Raising a lower bound with T1 and T2 operators, a few at a time: 4 electrons in 4 orbitals of nitroxyl with its N–O bond stretched to 1.55 Å

Nitroxyl (HNO, SMILES N=O), with its N–O bond stretched from 1.20 to 1.55 Å. We keep 4 electrons in 4 localized RHF/cc-pVDZ orbitals, and freeze the other 12. Filled in the mean field: 1 = sp(N), 2 = σ(N–O). Empty: 3 = σ*(N–O), 4 = π*(N–O).

Let a_p and b_p remove an up and a down electron from orbital p, and E_pq = a_p†a_q + b_p†b_q. Then H = Σ h_pq E_pq + ½ Σ (pq|rs) (E_pq E_rs − δ_qr E_ps) is defined by these rounded integrals, with h_pq = h_qp and (pq|rs) = (qp|rs) = (rs|pq). Any others are set to zero. That can drop small repulsion integrals. With that and the rounding, this H is only a model of the active space. Energies are in millihartree.
h11 = −2493, h22 = −2435, h33 = −1757, h44 = −2086, h12 = −196, h13 = −62, h23 = −290
(11|11) = 806, (11|22) = 489, (11|33) = 486, (11|44) = 562, (22|22) = 696, (22|33) = 657, (22|44) = 538, (33|33) = 677, (33|44) = 546, (44|44) = 583
(12|12) = 30, (13|13) = 41, (14|14) = 71, (23|23) = 210, (24|24) = 22, (34|34) = 29
(11|12) = 6, (11|13) = −18, (11|23) = 160, (22|12) = 37, (22|13) = 48, (22|23) = 3, (33|12) = 21, (33|13) = 38, (33|23) = −40, (44|12) = 14, (44|13) = 14, (44|23) = 56
(12|13) = 32, (12|23) = 15, (13|23) = −10, (14|24) = 14, (14|34) = 16, (24|34) = 11

E₀ is the lowest energy of this finite-basis H for N↑ = 2 up and N↓ = 2 down electrons. Write u_p = a_p†a_p and d_p = b_p†b_p for the occupations. ⟨H⟩ is linear in the moments, the expectation values of normal-ordered products, which make up the reduced density matrices (RDMs). As H is real, we can take the state to be real, so that a product and its adjoint have the same moment. We also average every state over exchanging up and down, so that ⟨d1⟩ = ⟨u1⟩ and so on. Minimizing ⟨H⟩ over all values of the moments that meet a chosen set of necessary conditions is a semidefinite program, and gives a lower bound (the variational 2-RDM method, or bootstrap).

The N-representability conditions that we impose are:
- Sum rules: ⟨(N↑ − 2)X⟩ = ⟨(N↓ − 2)X⟩ = 0, where X is 1, a_p†a_q or b_p†b_q.
- The square O†O has ⟨O†O⟩ ≥ 0 for every real combination O of the operators in a chosen basis, so that their moment matrix ⟨A†B⟩ is positive semidefinite. It has a block for each way of changing N↑ and N↓, up to exchanging them: a†a (with b†b and 1), a†b, aa, ba, a†a†, a†b†, a and a†. Complete blocks give the P (pair), Q (hole pair) and G (particle–hole) conditions.

For a cubic operator O, the three-body terms cancel in the anticommutator {O†, O} = O†O + OO†, which we take as its square. So ⟨{O†, O}⟩ ≥ 0 is one more condition on the same moments (Erdahl). Cubic operators in the basis get blocks of their own, with entries ⟨{A†, B}⟩. The blocks are a†aa (with b†ba) and b†aa, which if complete give the T2 condition, and aaa and baa, which give T1.

This H is small enough to diagonalize, so we do that first. To make a trial state, we take the main kets of the exact lowest state, and optimize and round their amplitudes. This trial state, which we don't normalize, gives an upper bound. In its kets, pq creates the singlet pair a_p†b_q† + a_q†b_p†, and pp creates a_p†b_p†.
ψ = 500|11 22⟩ − 81|11 33⟩ − 45|22 44⟩ − 15|12 33⟩ − 12|22 33⟩ − 9|11 44⟩ + 7|33 44⟩ − 5|11 23⟩ + 5|13 22⟩ − 4|23 44⟩ − 2|13 44⟩
Its energy is U ≈ −6500.416, and its correlation energy, counted from its first ket, is 42. The orbitals hold 1.98, 1.95, 0.06 and 0.02 electrons, each rounded separately. By the gap we mean U minus the lower bound, and by a gain or loss a rise or fall of the lower bound. We also use E₀ to judge our progress and decide when to stop.

We start with every linear and quadratic operator in the basis. The bound is then −6502.001.

At each step we look for single operators or small groups that would rule out the current minimizer, and shortlist them, mainly by cheap estimates that use ψ. We try each candidate by solving again, and keep the one that raises the bound most per operator. Those that we show or work through are picked afterwards: the winner, and a sample that favours large gains and violations. Choices are made before rounding, and ties or very near ties are broken arbitrarily. Gains, losses and computed bounds follow from the rounded gaps, so a very small gain or loss shows as zero. Moments, matrix entries, weights and other diagnostics are each rounded from unrounded values, so they can disagree in the last digits, or show as zero when small. Numbers are computed in floating point unless they are called proved. Proved bounds are rounded outwards, and the windows between them come from the printed numbers, as do percentages. By the minimizer we mean the optimal moments, taken near their analytic centre if they aren't unique.

The dual solution is a certificate: it writes ⟨H⟩ as the bound plus nonnegative terms, such as weighted squares. A term's slack is its value in ψ, so the slacks add up to the gap and show where the bound, or ψ, falls short. In a tight certificate, an operator's square can therefore have a large weight only if the operator nearly annihilates ψ. A certificate's split into squares isn't unique, so squares that we quote in different places can come from different splits. If a square averages to −v at the minimizer, forcing it up to zero should raise the bound by about kv²/2, where k is its stiffness. A new operator often gains more than that, since it allows other squares too. One extra solve gives the stiffness of every square: 1/k = gᵀ(∇²Φ)⁻¹g, where g is the gradient of that average with respect to the independent moments, and Φ = −μ Σ log det is the interior-point solver's barrier, summed over the blocks and scalar inequalities, at the central path's point with μ = gap/200.

Step 1. The gap is 1.585. We try 22 candidates, and show 11.
Slack in each block or other part of the certificate, leaving out any that rounds to zero: a†a 0.89, a†b 0.11, aa 0.03, ba 0.17, a†a† 0.03, a†b† 0.36.
Terms with most slack, taking at most one from each block: the square of u2 + d2 + 0.96 u3 − 1.56 + … with weight 98 has 0.45; the square of a1†b1† + 0.27 a2†b2† + 0.14 a1†b2† + 0.14 a2†b1† + … with weight 481 has 0.27; the square of b3a3 + 0.36 b4a4 + 0.17 b2a2 − 0.09 b3a2 + … with weight 244 has 0.13.
(a) The minimizer has ⟨u4⟩ = 0.0116 (0.0085 in ψ). For A = b4a3a2,
⟨{A†, A}⟩ = 1 − ⟨u2⟩ − ⟨u3⟩ − ⟨u4⟩ + ⟨u2u3⟩ + ⟨u2d4⟩ + ⟨u3d4⟩ = −0.00011
So O = A has ⟨{O†, O}⟩ = −0.00011, against 0 in ψ.
Adding b4a3a2 would give the enlarged matrix the lowest eigenvalue −0.00011, whose eigenvector's square has stiffness 360000, which suggests a gain of 0.002. It gains 0.007.
(b) The minimizer has ⟨a1†b1†b2a2⟩ = 0.009 (0.005 in ψ; coefficient 60 in ⟨H⟩, counting every term with this moment). For A = b1†a3a2, B = b1†a3a1 and C = b2†a3a1,
⟨{A†, A}⟩ = ⟨u1⟩ − ⟨u1d2⟩ − ⟨u1d3⟩ + ⟨u2u3⟩ = 0.0006
⟨{A†, B}⟩ = −⟨d1a1†a2⟩ + ⟨u3a1†a2⟩ = −0.0003, ⟨{B†, B}⟩ = ⟨u1⟩ + ⟨u1u3⟩ − ⟨u1d1⟩ − ⟨u1d3⟩ = 0.001
⟨{A†, C}⟩ = −⟨a1†b1†b2a2⟩ = −0.0090, ⟨{B†, C}⟩ = ⟨a1†a2⟩ − ⟨d1a1†a2⟩ − ⟨d3a1†a2⟩ = −0.004, ⟨{C†, C}⟩ = ⟨u2⟩ + ⟨u1u3⟩ − ⟨u1d2⟩ − ⟨u2d3⟩ = 0.032
So O = A + 0.4B + 0.3C has ⟨{O†, O}⟩ = −0.0030, against 0.00023 in ψ.
Adding b1†a3a1, b1†a3a2 and b2†a3a1 would give eigenvalue −0.0023 and stiffness 310000, so we expect 0.82. They gain 0.759, though none of them helps alone.
(c) The minimizer has ⟨u4⟩ = 0.0116 (0.0085 in ψ) and ⟨a1†b1†b2a2⟩ = 0.009 (0.005 in ψ; coefficient 60 in ⟨H⟩). For A = b1a4a1, B = b1a4a2 and C = b2a4a2,
⟨{A†, A}⟩ = 1 − 2⟨u1⟩ − ⟨u4⟩ + ⟨u1u4⟩ + ⟨u1d1⟩ + ⟨u1d4⟩ = 0.0006
⟨{A†, B}⟩ = −⟨a1†a2⟩ + ⟨d1a1†a2⟩ + ⟨u4a1†a2⟩ = 0.0003, ⟨{B†, B}⟩ = 1 − ⟨u1⟩ − ⟨u2⟩ − ⟨u4⟩ + ⟨u1d2⟩ + ⟨u1d4⟩ + ⟨u2u4⟩ = 0.001
⟨{A†, C}⟩ = ⟨a1†b1†b2a2⟩ = 0.0090, ⟨{B†, C}⟩ = −⟨a1†a2⟩ + ⟨d2a1†a2⟩ + ⟨d4a1†a2⟩ = −0.004, ⟨{C†, C}⟩ = 1 − 2⟨u2⟩ − ⟨u4⟩ + ⟨u2u4⟩ + ⟨u2d2⟩ + ⟨u2d4⟩ = 0.032
So O = A − 0.4B − 0.3C has ⟨{O†, O}⟩ = −0.0030, against 0.00023 in ψ.
Adding b1a4a1, b1a4a2 and b2a4a2 would give eigenvalue −0.0023 and stiffness 310000, so we expect 0.82. They gain 0.759, though none of them helps alone.
Gains from other candidates: b1†a2a1, b1†a3a2 and b2†a3a1 → 0.398; b1†a3a2 and b2†a3a1 → 0.268; b1†a4a2 and b2†a4a1 → 0.503; b4†a4a1 and b4†a4a2 → 0.109; b1a3a1 and b2a3a2 → 0.503; b4a3a1 and b4a3a2 → 0.109; b1a4a1 and b2a4a2 → 0.268; b1a4a3 and b2a4a3 → 0.186.
We keep b1†a3a1, b1†a3a2 and b2†a3a1.

Step 2. The gap is 0.826. We try 22 candidates, and show 8.
Slack by part: a†a 0.42, a†b 0.07, aa 0.04, ba 0.08, a†a† 0.04, a†b† 0.17, b†aa 0.01.
The minimizer has ⟨u4⟩ = 0.0113 (0.0085 in ψ) and ⟨d1a1†a3⟩ = 0.0107 (0.0094 in ψ; coefficient −72 in ⟨H⟩). For A = b1a4a1, B = b1a4a3 and C = b3a4a3,
⟨{A†, A}⟩ = 1 − 2⟨u1⟩ − ⟨u4⟩ + ⟨u1u4⟩ + ⟨u1d1⟩ + ⟨u1d4⟩ = 0.0015
⟨{A†, B}⟩ = −⟨a1†a3⟩ + ⟨d1a1†a3⟩ + ⟨u4a1†a3⟩ = 0.0018, ⟨{B†, B}⟩ = 1 − ⟨u1⟩ − ⟨u3⟩ − ⟨u4⟩ + ⟨u1d3⟩ + ⟨u1d4⟩ + ⟨u3u4⟩ = 0.0010
⟨{A†, C}⟩ = ⟨a1†b1†b3a3⟩ = −0.031, ⟨{B†, C}⟩ = −⟨a1†a3⟩ + ⟨d3a1†a3⟩ + ⟨d4a1†a3⟩ = −0.011, ⟨{C†, C}⟩ = 1 − 2⟨u3⟩ − ⟨u4⟩ + ⟨u3u4⟩ + ⟨u3d3⟩ + ⟨u3d4⟩ = 0.97
So O = A − 0.9B + 0.02C has ⟨{O†, O}⟩ = −0.0014, against 0.00022 in ψ.
Adding b1a4a1, b1a4a3 and b3a4a3 would give eigenvalue −0.00081 and stiffness 180000, so we expect 0.059. They gain 0.070, though none of them helps alone.
Other candidates:
add | lowest eigenvector of the enlarged matrix | eigenvalue −v | eigenvector's square in ψ | k | kv²/2 | gain
b1†a2a1 | 0.8 b1†a3a2 − 0.6 b1†a2a1 + 0.2 b1†a3a1 + 0.2 b2†a3a1 | −0.0012 | 0.00004 | 180000 | 0.13 | 0.180
b2†a2a1 | 0.6 b1†a3a2 + 0.6 b2†a2a1 + 0.5 b1†a3a1 + 0.2 b2†a3a1 | −0.00067 | 0.000039 | 220000 | 0.049 | 0.076
b3†a3a1 | 0.7 b1†a3a2 − 0.6 b3†a3a1 + 0.2 b2†a3a1 + 0.1 b1†a3a1 | −0.00035 | 0.00016 | 360000 | 0.022 | 0.026
b4†a4a1 | 0.9 b1†a3a2 + 0.4 b1†a3a1 − 0.2 b4†a4a1 + 0.2 b2†a3a1 | −0.000068 | 0.000043 | 1300000 | 0.003 | 0.011
b1a3a1, b2a3a2 | b2a3a2 − 0.2 b1a3a1 | −0.00060 | 0.00019 | 330000 | 0.059 | 0.066
b2a3a1, b2a3a2 | 0.7 b2a3a1 − 0.7 b2a3a2 | −0.0011 | 0.00024 | 170000 | 0.10 | 0.083
b1a4a1, b2a4a2, b1a4a3 | 0.8 b1a4a1 − 0.6 b1a4a3 − 0.1 b2a4a2 | −0.0011 | 0.00008 | 170000 | 0.10 | 0.113
We keep b1†a2a1, which takes two electrons from sp(N) and σ(N–O) and puts one into sp(N). The new certificate has b1†a2a1 in the square of b1†a3a2 + 0.38 b1†a3a1 − 0.25 b1†a2a1 + 0.22 b2†a3a1, with weight 455, and its cross terms with b1†a2a1 supply 50 of the coefficient 60 of ⟨a1†b3†b2a2⟩ in ⟨H⟩.

Step 3. The gap is 0.646. We try 22 candidates, and show 9.
Terms with most slack: the square of a2†a3 + b2†b3 + 0.19 u1 + 0.19 d1 + … with weight 358 has 0.19; the square of a1†b1† + 0.28 a1†b2† + 0.28 a2†b1† + 0.26 a2†b2† + … with weight 484 has 0.18; the square of b3a3 + 0.86 b4a4 + 0.18 b2a2 + 0.11 b1a1 + … with weight 178 has 0.05.
(a) The minimizer has ⟨d2a1†a2⟩ = 0.0020 (0.0008 in ψ; coefficient 148 in ⟨H⟩) and ⟨u1u3⟩ = 0.0251 (0.0263 in ψ). For A = b2a3a1 and B = b2a3a2,
⟨{A†, A}⟩ = 1 − ⟨u1⟩ − ⟨u2⟩ − ⟨u3⟩ + ⟨u1u3⟩ + ⟨u1d2⟩ + ⟨u2d3⟩ = 0.0006
⟨{A†, B}⟩ = −⟨a1†a2⟩ + ⟨u3a1†a2⟩ + ⟨d2a1†a2⟩ = 0.0017, ⟨{B†, B}⟩ = 1 − 2⟨u2⟩ − ⟨u3⟩ + ⟨u2u3⟩ + ⟨u2d2⟩ + ⟨u2d3⟩ = 0.0006
So O = A − B has ⟨{O†, O}⟩ = −0.0022, against 0.00049 in ψ.
Adding b2a3a1 and b2a3a2 would give eigenvalue −0.0011 and stiffness 170000, so we expect 0.10. They gain 0.077, though neither helps alone.
(b) The minimizer has ⟨u1u3⟩ = 0.0251 (0.0263 in ψ) and ⟨a1†b1†b3a2⟩ = −0.00038 (−0.00009 in ψ; coefficient 128 in ⟨H⟩). For A = b1†a3a2, B = b3†a3a1 and C = b2†a3a1,
⟨{A†, A}⟩ = ⟨u1⟩ − ⟨u1d2⟩ − ⟨u1d3⟩ + ⟨u2u3⟩ = 0.00122
⟨{A†, B}⟩ = −⟨a1†b1†b3a2⟩ = 0.00038, ⟨{B†, B}⟩ = ⟨u3⟩ + ⟨u1u3⟩ − ⟨u1d3⟩ − ⟨u3d3⟩ = 0.00007
⟨{A†, C}⟩ = −⟨a1†b1†b2a2⟩ = −0.0061, ⟨{B†, C}⟩ = ⟨a2†a3⟩ − ⟨d1a2†a3⟩ − ⟨d3a2†a3⟩ = 0.0001, ⟨{C†, C}⟩ = ⟨u2⟩ + ⟨u1u3⟩ − ⟨u1d2⟩ − ⟨u2d3⟩ = 0.032
So O = A − B + 0.2C has ⟨{O†, O}⟩ = −0.00067, against 0.00039 in ψ.
Adding b3†a3a1 would give eigenvalue −0.00056 and stiffness 350000, so we expect 0.055. It gains 0.061.
Gains from other candidates: b2†a2a1 → 0.036; b2†a3a2 → 0.008; b3†a2a1 → 0.003; b3†a4a2, b4†a3a1 and b4†a3a2 → 0.074; b4†a4a2 → 0.053; b4a3a1, b1a4a1 and b2a4a1 → 0.040; b4a3a1, b1a4a1 and b2a4a2 → 0.032.
We keep b3†a3a1, which takes two electrons from sp(N) and σ*(N–O) and puts one into σ*(N–O).

Step 4. The gap is 0.585. We try 22 candidates, and show 9.
Slack by part: a†a 0.30, a†b 0.02, aa 0.02, ba 0.08, a†a† 0.02, a†b† 0.14, b†aa 0.01.
The minimizer has ⟨d2a1†a2⟩ = 0.0018 (0.0008 in ψ; coefficient 148 in ⟨H⟩) and ⟨u1u3⟩ = 0.0249 (0.0263 in ψ). For A = b1†a3a2, B = b1†a3a1, C = b2†a3a2 and D = b2†a3a1,
⟨{A†, A}⟩ = ⟨u1⟩ − ⟨u1d2⟩ − ⟨u1d3⟩ + ⟨u2u3⟩ = 0.001211
⟨{A†, B}⟩ = −⟨d1a1†a2⟩ + ⟨u3a1†a2⟩ = 0.000518, ⟨{B†, B}⟩ = ⟨u1⟩ + ⟨u1u3⟩ − ⟨u1d1⟩ − ⟨u1d3⟩ = 0.001022
⟨{A†, C}⟩ = ⟨a1†a2⟩ − ⟨d2a1†a2⟩ − ⟨d3a1†a2⟩ = −0.000664, ⟨{B†, C}⟩ = −⟨a1†b2†b1a2⟩ = −0.001075, ⟨{C†, C}⟩ = ⟨u2⟩ + ⟨u2u3⟩ − ⟨u2d2⟩ − ⟨u2d3⟩ = 0.00150
⟨{A†, D}⟩ = −⟨a1†b1†b2a2⟩ = −0.005965, ⟨{B†, D}⟩ = ⟨a1†a2⟩ − ⟨d1a1†a2⟩ − ⟨d3a1†a2⟩ = −0.00375, ⟨{C†, D}⟩ = ⟨u3a1†a2⟩ − ⟨d2a1†a2⟩ = 0.00360, ⟨{D†, D}⟩ = ⟨u2⟩ + ⟨u1u3⟩ − ⟨u1d2⟩ − ⟨u2d3⟩ = 0.03189
So O = A + 0.7B + 0.4C + 0.23D has ⟨{O†, O}⟩ = −0.000058, against 0.000025 in ψ.
Adding b2†a3a2 would give eigenvalue −0.000054 and stiffness 540000, so we expect 0.001. It gains 0.003.
Other candidates:
add | eigenvector | −v | in ψ | k | kv²/2 | gain
b3†b4a1, b3†b4a3 | 0.9 b3†b4a3 − 0.5 b3†b4a1 | −0.00040 | 0.00011 | 130000 | 0.010 | 0.013
b3†a2a1 | 0.9 b3†a3a1 − 0.3 b2†a3a1 + 0.2 b1†a3a1 + 0.06 b3†a2a1 + … | −0.00045 | 0.00025 | 440000 | 0.045 | 0.073
b3†a3a2 | 0.7 b3†a3a2 − 0.6 b1†a3a2 − 0.4 b3†a3a1 + 0.1 b1†a2a1 + … | −0.00093 | 0.000004 | 210000 | 0.091 | 0.087
b4†a4a2 | 0.7 b1†a3a2 − 0.6 b4†a4a2 − 0.3 b1†a2a1 + 0.1 b2†a3a1 + … | −0.00064 | 0.000010 | 180000 | 0.037 | 0.046
b1a3a1, b2a3a2 | b2a3a2 − 0.2 b1a3a1 | −0.00060 | 0.00015 | 250000 | 0.045 | 0.053
b2a3a1, b2a3a2 | 0.7 b2a3a2 − 0.7 b2a3a1 | −0.00061 | 0.00024 | 270000 | 0.050 | 0.049
b3a4a1, b3a4a2 | 0.7 b3a4a2 + 0.7 b3a4a1 | −0.00039 | 0.000070 | 460000 | 0.035 | 0.030
b2a4a2, b3a4a2, b3a4a3 | b3a4a2 − 0.3 b2a4a2 − 0.05 b3a4a3 | −0.00042 | 0.00022 | 600000 | 0.053 | 0.060
We keep b3†a3a2, which takes two electrons from σ(N–O) and σ*(N–O) and puts one into σ*(N–O).

Step 5. The gap is 0.498. We try 22 candidates, and show 10.
(a) The minimizer has ⟨d2a1†a2⟩ = 0.0020 (0.0008 in ψ; coefficient 148 in ⟨H⟩) and ⟨u1u3⟩ = 0.0252 (0.0263 in ψ). For A = b2a3a1 and B = b2a3a2,
⟨{A†, A}⟩ = 1 − ⟨u1⟩ − ⟨u2⟩ − ⟨u3⟩ + ⟨u1u3⟩ + ⟨u1d2⟩ + ⟨u2d3⟩ = 0.0008
⟨{A†, B}⟩ = −⟨a1†a2⟩ + ⟨u3a1†a2⟩ + ⟨d2a1†a2⟩ = 0.0015, ⟨{B†, B}⟩ = 1 − 2⟨u2⟩ − ⟨u3⟩ + ⟨u2u3⟩ + ⟨u2d2⟩ + ⟨u2d3⟩ = 0.0007
So O = A − B has ⟨{O†, O}⟩ = −0.0015, against 0.00049 in ψ.
Adding b2a3a1 and b2a3a2 would give eigenvalue −0.00079 and stiffness 150000, so we expect 0.047. They gain 0.039, though neither helps alone.
(b) The minimizer has ⟨d2a1†a2⟩ = 0.0020 (0.0008 in ψ; coefficient 148 in ⟨H⟩) and ⟨a1†b4†b3a4⟩ = −0.0009 (0.0000 in ψ; coefficient 64 in ⟨H⟩). For A = b1†a3a2, B = b4†a4a2, C = b2†a3a2 and D = b3†a2a1,
⟨{A†, A}⟩ = ⟨u1⟩ − ⟨u1d2⟩ − ⟨u1d3⟩ + ⟨u2u3⟩ = 0.0011
⟨{A†, B}⟩ = −⟨a1†b4†b3a4⟩ = 0.00094, ⟨{B†, B}⟩ = ⟨u4⟩ + ⟨u2u4⟩ − ⟨u2d4⟩ − ⟨u4d4⟩ = 0.0006
⟨{A†, C}⟩ = ⟨a1†a2⟩ − ⟨d2a1†a2⟩ − ⟨d3a1†a2⟩ = −0.00135, ⟨{B†, C}⟩ = −⟨a2†b4†b3a4⟩ = 0.0003, ⟨{C†, C}⟩ = ⟨u2⟩ + ⟨u2u3⟩ − ⟨u2d2⟩ − ⟨u2d3⟩ = 0.0011
⟨{A†, D}⟩ = ⟨a1†b1†b3a3⟩ = −0.027, ⟨{B†, D}⟩ = ⟨a1†b4†b3a4⟩ = −0.001, ⟨{C†, D}⟩ = ⟨a1†b2†b3a3⟩ = 0.027, ⟨{D†, D}⟩ = ⟨u3⟩ + ⟨u1u2⟩ − ⟨u1d3⟩ − ⟨u2d3⟩ = 0.97
So O = A − 0.8B + 0.7C + 0.01D has ⟨{O†, O}⟩ = −0.0018, against 0.00035 in ψ.
Adding b2†a3a2, b3†a2a1 and b4†a4a2 would give eigenvalue −0.0012 and stiffness 130000, so we expect 0.094. They gain 0.160, and separately they gain 0.040, 0.060 and 0.035.
Gains from other candidates: b2†a2a1 → 0.055; b2†a3a2 → 0.040; b2†a3a2 and b4†a4a2 → 0.062; b3†a2a1 → 0.060; b3†a2a1 and b4†a4a3 → 0.103; b4†a4a1 → 0.035; b4†a4a2 → 0.035; b4†a4a3 → 0.016.
We keep b3†a2a1, which takes two electrons from sp(N) and σ(N–O) and puts one into σ*(N–O).

Step 6. The gap is 0.438. We try 22 candidates, and show 6.
Slack by part: a†a 0.178, a†b 0.047, ba 0.081, a†b† 0.107, b†aa 0.025.
Terms with most slack: the square of a2†a3 + b2†b3 + 0.19 u1 − 0.23 + … with weight 305 has 0.13; the square of a1†b1† + 0.3 a1†b2† + 0.3 a2†b1† + 0.28 a2†b2† + … with weight 443 has 0.09.
add | eigenvector | −v | in ψ | k | kv²/2 | gain
b2†b4a1, b2†b4a2 | 0.7 b2†b4a2 + 0.7 b2†b4a1 | −0.0010 | 0.00025 | 49000 | 0.025 | 0.022
b2†a2a1 | 0.8 b2†a2a1 + 0.6 b1†a2a1 + 0.2 b2†a3a1 + 0.04 b3†a3a2 + … | −0.0010 | 0.00005 | 180000 | 0.090 | 0.115
b2†a3a2 | 0.7 b2†a3a2 + 0.6 b1†a3a2 − 0.3 b3†a3a1 + 0.2 b2†a3a1 + … | −0.00085 | 0.000057 | 210000 | 0.076 | 0.065
b4†a4a3 | 0.7 b3†a3a1 + 0.6 b4†a4a3 − 0.3 b1†a3a2 + 0.2 b1†a3a1 + … | −0.00057 | 0.000065 | 140000 | 0.023 | 0.043
b2a2a1, b3a2a1, b3a3a1 | b3a2a1 + 0.2 b3a3a1 + 0.04 b2a2a1 | −0.00027 | 0.00029 | 630000 | 0.023 | 0.027
b1a4a3, b2a4a3 | 0.7 b2a4a3 + 0.7 b1a4a3 | −0.00072 | 0.000072 | 180000 | 0.047 | 0.036
We keep b2†a2a1, which takes two electrons from sp(N) and σ(N–O) and puts one into σ(N–O).

Step 7. The gap is 0.323. We try 17 candidates, and show 7.
add | eigenvector | −v | in ψ | k | kv²/2 | gain
b1†a4a2, b2†a4a1, b2†a4a3 | b2†a4a1 + 0.2 b1†a4a2 + 0.011 b2†a4a3 | −0.00036 | 0.000036 | 580000 | 0.038 | 0.050
b4†a4a1 | 0.7 b1†a3a2 + 0.5 b1†a3a1 − 0.3 b4†a4a1 − 0.3 b1†a2a1 + … | −0.000065 | 0.0000032 | 950000 | 0.002 | 0.011
b4†a4a2 | 0.6 b1†a2a1 − 0.5 b1†a3a2 + 0.5 b4†a4a2 + 0.1 b3†a3a1 + … | −0.00023 | 0.000005 | 430000 | 0.011 | 0.030
b4†a4a3 | 0.6 b3†a3a1 + 0.5 b4†a4a3 + 0.4 b3†a3a2 + 0.3 b1†a3a1 + … | −0.00022 | 0.000060 | 450000 | 0.011 | 0.026
b2a2a1, b1a3a1, b2a3a2 | b2a3a2 − 0.2 b1a3a1 + 0.011 b2a2a1 | −0.00036 | 0.000036 | 580000 | 0.038 | 0.050
b3a2a1, b4a4a2 | b3a2a1 − 0.07 b4a4a2 | −0.000033 | 0.00019 | 1000000 | 0.001 | 0.000
b1a3a1, b3a3a1, b2a3a2 | b2a3a2 − 0.2 b1a3a1 − 0.05 b3a3a1 | −0.00035 | 0.000020 | 560000 | 0.034 | 0.044
We keep b4†a4a2, which takes two electrons from σ(N–O) and π*(N–O) and puts one into π*(N–O). The new certificate has b4†a4a2 in the square of b1†a2a1 − 0.52 b1†a3a2 + 0.5 b3†a3a1 + 0.27 b4†a4a2 + …, with weight 220, and its cross terms with b4†a4a2 supply 120 of the coefficient 142 of ⟨a1†b4†b1a4⟩ in ⟨H⟩.

Step 8. The gap is 0.293. We try 16 candidates, and show 8.
add | eigenvector | −v | in ψ | k | kv²/2 | gain
b1†a4a2, b2†a4a1 | b2†a4a1 + 0.2 b1†a4a2 | −0.00013 | 0.00013 | 540000 | 0.005 | 0.005
b1†a4a2, b2†a4a1, b2†a4a3, b4†a3a2 | b2†a4a1 + 0.2 b1†a4a2 − 0.1 b4†a3a2 + 0.008 b2†a4a3 | −0.00028 | 0.000040 | 610000 | 0.024 | 0.035
b2†a3a2 | 0.6 b2†a3a2 − 0.5 b3†a3a2 + 0.4 b1†a3a1 − 0.3 b3†a3a1 + … | −0.000058 | 0.0000087 | 460000 | 0.001 | 0.003
b2†a4a3, b3†a4a2, b3†a4a3, b4†a3a1, b4†a3a2 | 0.8 b3†a4a3 − 0.6 b4†a3a2 − 0.2 b3†a4a2 + 0.1 b4†a3a1 + … | −0.00045 | 0.000071 | 540000 | 0.055 | 0.058
b4†a4a1 | 0.6 b1†a3a2 + 0.5 b2†a2a1 + 0.4 b1†a2a1 − 0.2 b4†a4a1 + … | −0.000015 | 0.0000060 | 2700000 | <0.001 | 0.002
b4†a4a3 | 0.9 b3†a3a2 + 0.4 b4†a4a3 + 0.1 b1†a3a2 + 0.1 b3†a3a1 + … | −0.00014 | 0.000018 | 490000 | 0.005 | 0.010
b2a2a1, b3a2a1, b3a3a1, b4a4a1, b4a4a2 | 0.8 b3a2a1 − 0.6 b4a4a1 + 0.2 b3a3a1 − 0.1 b4a4a2 + … | −0.00045 | 0.000071 | 540000 | 0.055 | 0.058
b2a2a1, b1a3a1, b4a4a1, b2a3a2 | b2a3a2 − 0.2 b1a3a1 − 0.1 b4a4a1 + 0.008 b2a2a1 | −0.00028 | 0.000040 | 610000 | 0.024 | 0.035
We keep b2†a4a3, b3†a4a2, b3†a4a3, b4†a3a1 and b4†a3a2.

Step 9. The gap is 0.235. We try 16 candidates, and show 7.
add | eigenvector | −v | in ψ | k | kv²/2 | gain
b1†a4a1 | 0.8 b3†a4a3 − 0.5 b4†a3a2 − 0.2 b3†a4a2 − 0.1 b1†a4a1 + … | −0.000010 | 0.000051 | 25000000 | 0.001 | 0.003
b1†a4a1, b1†a4a2, b2†a4a1 | 0.8 b2†a4a1 − 0.5 b4†a3a2 + 0.3 b1†a4a1 + 0.2 b1†a4a2 + … | −0.00012 | 0.000036 | 2800000 | 0.020 | 0.034
b1†a4a2, b2†a4a1, b2†a4a2 | 0.7 b2†a4a1 − 0.5 b4†a3a2 − 0.3 b2†a4a2 + 0.2 b1†a4a2 + … | −0.00012 | 0.000039 | 3200000 | 0.023 | 0.031
b1†a4a3 | b3†a4a3 − 0.2 b3†a4a2 − 0.08 b4†a3a2 − 0.014 b1†a4a3 + … | −0.000075 | 0.000042 | 5900000 | 0.017 | 0.025
b2†a4a1 | 0.8 b3†a4a3 − 0.5 b4†a3a2 − 0.2 b3†a4a2 − 0.2 b2†a4a1 + … | −0.000024 | 0.000026 | 23000000 | 0.007 | 0.007
b2†a3a2 | 0.6 b1†a3a2 − 0.5 b1†a2a1 + 0.3 b1†a3a1 − 0.2 b2†a3a2 + … | −0.0000036 | 0.000015 | 8400000 | <0.001 | 0.001
b3†a4a1 | 0.9 b3†a4a3 − 0.4 b4†a3a2 − 0.2 b3†a4a2 − 0.1 b3†a4a1 + … | −0.0000033 | 0.000053 | 26000000 | <0.001 | 0.001
We keep b1†a4a3, which takes two electrons from σ*(N–O) and π*(N–O) and puts one into sp(N).

Step 10. The gap is 0.210. We try 19 candidates, and show 4.
Slack by part: a†a 0.017, a†b 0.028, ba 0.070, a†b† 0.050, b†aa 0.045.
Terms with most slack: the square of a1†b1† + 0.38 a1†b2† + 0.38 a2†b1† + 0.3 a2†b2† + … with weight 426 has 0.05; the square of b3a3 + 0.53 b4a4 + 0.17 b2a2 + 0.07 b1a1 + … with weight 460 has 0.05.
Gains from some candidates: b1†a4a1, b1†a4a2 and b2†a4a1 → 0.012; b1†a4a2 and b2†a4a1 → 0.007; b3†a4a1 → 0.004; b4a2a1, b2a4a1 and b1a4a2 → 0.001.
A larger group can help where its members can't. So when progress is slow, we may also add many of a block's operators at once, and repeatedly drop those that the certificate needs least. Of the groups along the way that are small enough for one step (never over 14) and keep over 15% of the gain that the pruning starts with, we take the one that gains most per operator. Blocks that are hardly violated or lack fewer than four operators are left out. A dash means that the operators added gain too little to be worth pruning, or that pruning left no such group. In block a†aa the pruning starts from only 64 of the missing operators.
block | lowest eigenvalue if complete | missing operators | gain from all | group left by pruning | its gain | per operator
a†aa | −0.00078 | 88 | 0.194 | u1a4, a1†a4a2, a2†a4a1, a2†a4a3, a3†a4a2, d2a4, b2†b3a4, b3†b2a4, d3a4, b4†b1a1, b4†b2a2, b4†b3a3, d4a4 | 0.088 | 0.0068
b†aa | −0.00011 | 9 | 0.021 | b1†a4a1, b1†a4a2, b2†a4a1 | 0.012 | 0.0040
baa | −0.00011 | 24 | 0.021 | b1a2a1, b2a2a1, b3a2a1, b1a3a1, b2a3a1, b3a3a1, b4a4a1, b1a3a2, b2a3a2, b4a4a2, b4a4a3 | 0.017 | 0.0015
We keep u1a4, a1†a4a2, a2†a4a1, a2†a4a3, a3†a4a2, d2a4, b2†b3a4, b3†b2a4, d3a4, b4†b1a1, b4†b2a2, b4†b3a3 and d4a4.

Step 11. The gap is 0.122. We try 25 candidates, and show 7.
add | eigenvector | −v | in ψ | k | kv²/2 | gain
d1a4 | 0.5 d4a4 − 0.5 u1a4 + 0.5 d3a4 + 0.09 d1a4 + … | −0.0000072 | 0.000026 | 60000000 | 0.002 | 0.003
b1†b3a4 | 0.5 d3a4 + 0.5 a2†a4a1 − 0.4 u1a4 − 0.005 b1†b3a4 + … | −0.000013 | 0.000031 | 12000000 | 0.001 | 0.004
b1†a4a1 | 0.8 b4†a3a2 − 0.5 b3†a4a3 + 0.2 b1†a4a1 + 0.2 b3†a4a2 + … | −0.000038 | 0.000048 | 4300000 | 0.003 | 0.005
b1†a4a1, b4†a2a1 | 0.9 b4†a3a2 + 0.2 b1†a4a1 + 0.2 b3†a4a2 − 0.2 b4†a3a1 + … | −0.00012 | 0.000012 | 2800000 | 0.020 | 0.016
b1†a4a2 | b4†a3a2 + 0.2 b3†a4a2 − 0.2 b4†a3a1 − 0.06 b1†a4a2 + … | −0.000092 | 0.000028 | 2400000 | 0.010 | 0.008
b2†a4a1 | 0.9 b4†a3a2 + 0.3 b2†a4a1 + 0.2 b3†a4a2 − 0.2 b4†a3a1 + … | −0.000059 | 0.000014 | 1800000 | 0.003 | 0.003
b3†a4a1 | 0.8 b3†a4a1 + 0.6 b3†a4a3 + 0.1 b4†a3a1 + 0.04 b4†a3a2 + … | −0.000079 | 0.000012 | 920000 | 0.003 | 0.004
We keep b1†a4a1 and b4†a2a1.

Step 12. The gap is 0.106. We try 23 candidates, and show 6.
Slack by part: a†a 0.013, a†b 0.011, ba 0.039, a†b† 0.016, a†aa 0.022, b†aa 0.005.
Terms with most slack: the square of b3a3 + 0.31 b4a4 + 0.17 b2a2 + 0.05 b1a1 + … with weight 461 has 0.027; the square of d4a4 + 0.96 d3a4 + 0.8 a2†a4a1 − 0.78 u1a4 + … with weight 154 has 0.022.
add | eigenvector | −v | in ψ | k | kv²/2 | gain
d1a4 | 0.5 d4a4 − 0.5 u1a4 + 0.4 d3a4 + 0.1 d1a4 + … | −0.000017 | 0.000025 | 82000000 | 0.012 | 0.010
b1†b2a4 | 0.5 d4a4 + 0.5 d3a4 − 0.5 u1a4 − 0.09 b1†b2a4 + … | −0.000055 | 0.000010 | 3700000 | 0.006 | 0.010
b2†a3a2 | 0.5 b3†a3a2 − 0.5 b3†a3a1 − 0.5 b1†a3a2 + 0.4 b2†a3a2 + … | −0.000034 | 0.0000005 | 4100000 | 0.002 | 0.003
b2†a4a2 | 0.8 b3†a4a3 + 0.4 b4†a3a2 − 0.3 b2†a4a2 − 0.2 b1†a4a1 + … | −0.000032 | 0.0000084 | 3600000 | 0.002 | 0.003
b4†a4a1 | 0.7 b2†a2a1 − 0.7 b4†a4a1 + 0.2 b1†a2a1 + 0.2 b4†a4a2 + … | −0.00012 | <0.000001 | 880000 | 0.006 | 0.006
b4a3a2, b2a4a3, b3a4a3 | 0.8 b4a3a2 − 0.6 b2a4a3 + 0.006 b3a4a3 | −0.000068 | 0.000025 | 920000 | 0.002 | 0.002
We keep d1a4, which takes two electrons from sp(N) and π*(N–O) and puts one into sp(N). The new certificate has d1a4 in the square of d4a4 − 0.95 u1a4 + 0.94 d3a4 + 0.19 d1a4 + …, with weight 170.

With 31 operators added, the bound is −6500.512 and the gap is 0.096. We stop here, because little is left to gain in this way.

To judge what completing one block would gain, we can add up kv²/2 over the negative eigenvectors that it would have at the last minimizer:
block | lowest eigenvalue | Σ kv²/2 | gain
a†aa | −0.00014 | 0.042 | 0.080
b†aa | −0.00010 | 0.016 | 0.022
aaa | 0 | 0 | 0.000
baa | −0.00010 | 0.016 | 0.022
Completing every cubic block would leave a gap of 0.015.

A cheaper search takes the candidate with the highest score per operator at each step, without trying the others. Let −v be the lowest eigenvalue that the candidate's block would have at the minimizer, and s the average in ψ of that eigenvector's square. From the same start, each score picks up to 14 operators, and stops sooner if it finds no candidate that fits. These are its picks, and the gap after each:
By the violation v: b1†a3a2 and b2†a3a1 → 1.317; b1†a3a1 → 0.826; b1†a2a1 → 0.646; b4†a4a2 → 0.593; b2†a2a1 → 0.540; b3†a3a2 → 0.464; b3†a3a1 → 0.415; b3†a2a1 → 0.293; b4†a4a3 → 0.283; b2†a4a3, b3†a4a2, b3†a4a3 and b4†a3a1 → 0.271.
By the relative violation v/(v + s): b4†a4a1 → 1.578; b4†a4a2 → 1.476; b4†a4a3 → 1.455; b3†a3a2 → 1.440; b3†a3a1 → 1.356; b2†a2a1 → 1.324; b1†a2a1 → 1.277; b1†a3a2 → 1.073; b2†a3a1 → 0.709; b2†a3a2 → 0.623; b1†a3a1 → 0.394; b3†a2a1 → 0.281; b1a3a1 and b2a3a2 → 0.278.
By their product v²/(v + s): b1†a3a2 and b2†a3a1 → 1.317; b1†a3a1 → 0.826; b1†a2a1 → 0.646; b4†a4a2 → 0.593; b2†a2a1 → 0.540; b3†a3a2 → 0.464; b2†a3a2 → 0.452; b3†a3a1 → 0.406; b3†a2a1 → 0.290; b4†a4a3 → 0.281; b1a3a1 and b2a3a2 → 0.279; b2a2a1 → 0.261.
By the estimate kv²/2, capped at gap × v/(v + s): b1†a3a1, b1†a3a2 and b2†a3a1 → 0.826; b1†a2a1 → 0.646; b3†a3a1 → 0.585; b3†a3a2 → 0.498; b3†a2a1 → 0.438; b2†a2a1 → 0.323; b4†a4a2 → 0.293; b2†a4a3, b3†a4a2, b3†a4a3 and b4†a3a1 → 0.275; b1†a4a3 → 0.233.
The search above, which also tried larger groups, left 0.235 after 14 operators.

The sum-of-squares certificate for the conditions that we chose, rounded to rational numbers and verified in exact arithmetic, proves E₀ ≥ −6500.513. These are some of its main squares:
weight | operator | slack
553 | a2†b3 + 0.44 a3†b3 − 0.16 a3†b2 + 0.1 a2†b2 + … | 0.009
498 | b3a3 + 0.16 b2a2 + 0.13 b4a4 − 0.07 b3a2 + … | 0.025
495 | b3†a3a1 − 0.52 b2†a2a1 − 0.18 b2†a3a1 − 0.14 b1†a3a2 + … | 0.0003
362 | b3†a4a3 − 0.11 b4†a3a2 − 0.11 b3†a4a2 − 0.1 b1†a4a1 + … | 0.004
181 | b4†a3a2 + 0.25 b1†a4a1 + 0.21 b3†a4a2 − 0.19 b4†a3a1 + … | 0.002
170 | d4a4 − 0.95 u1a4 + 0.94 d3a4 + 0.75 d2a4 + … | 0.016
To see why b3a3 and b2a2 go together, note that b3a3|11 33⟩ = b2a2|11 22⟩. These kets have amplitudes −81 and 500 in ψ, so they cancel in b3a3 + 0.16 b2a2. Its square averages to 0.0023 in ψ, against 0.028 for b3a3 alone.
Since b4†a3a2 takes an electron from the nearly empty σ*(N–O), and its adjoint takes an electron from the nearly empty π*(N–O), both nearly annihilate ψ, and its square averages to only 0.0018 there.
Note that (d2a4)†|11 22⟩ = (u1a4)†|11 22⟩. So this ket of ψ is annihilated by the adjoint of d2a4 − u1a4. Its square averages to 0.034 in ψ, against 1.0 for d2a4 alone.

With the trial state, we have proved −6500.513 ≤ E₀ ≤ −6500.416, a window of 0.097, or 0.23% of ψ's correlation energy. Our earlier diagonalization gave E₀ ≈ −6500.429, so the lower bound is off by 0.084 and the upper by 0.013.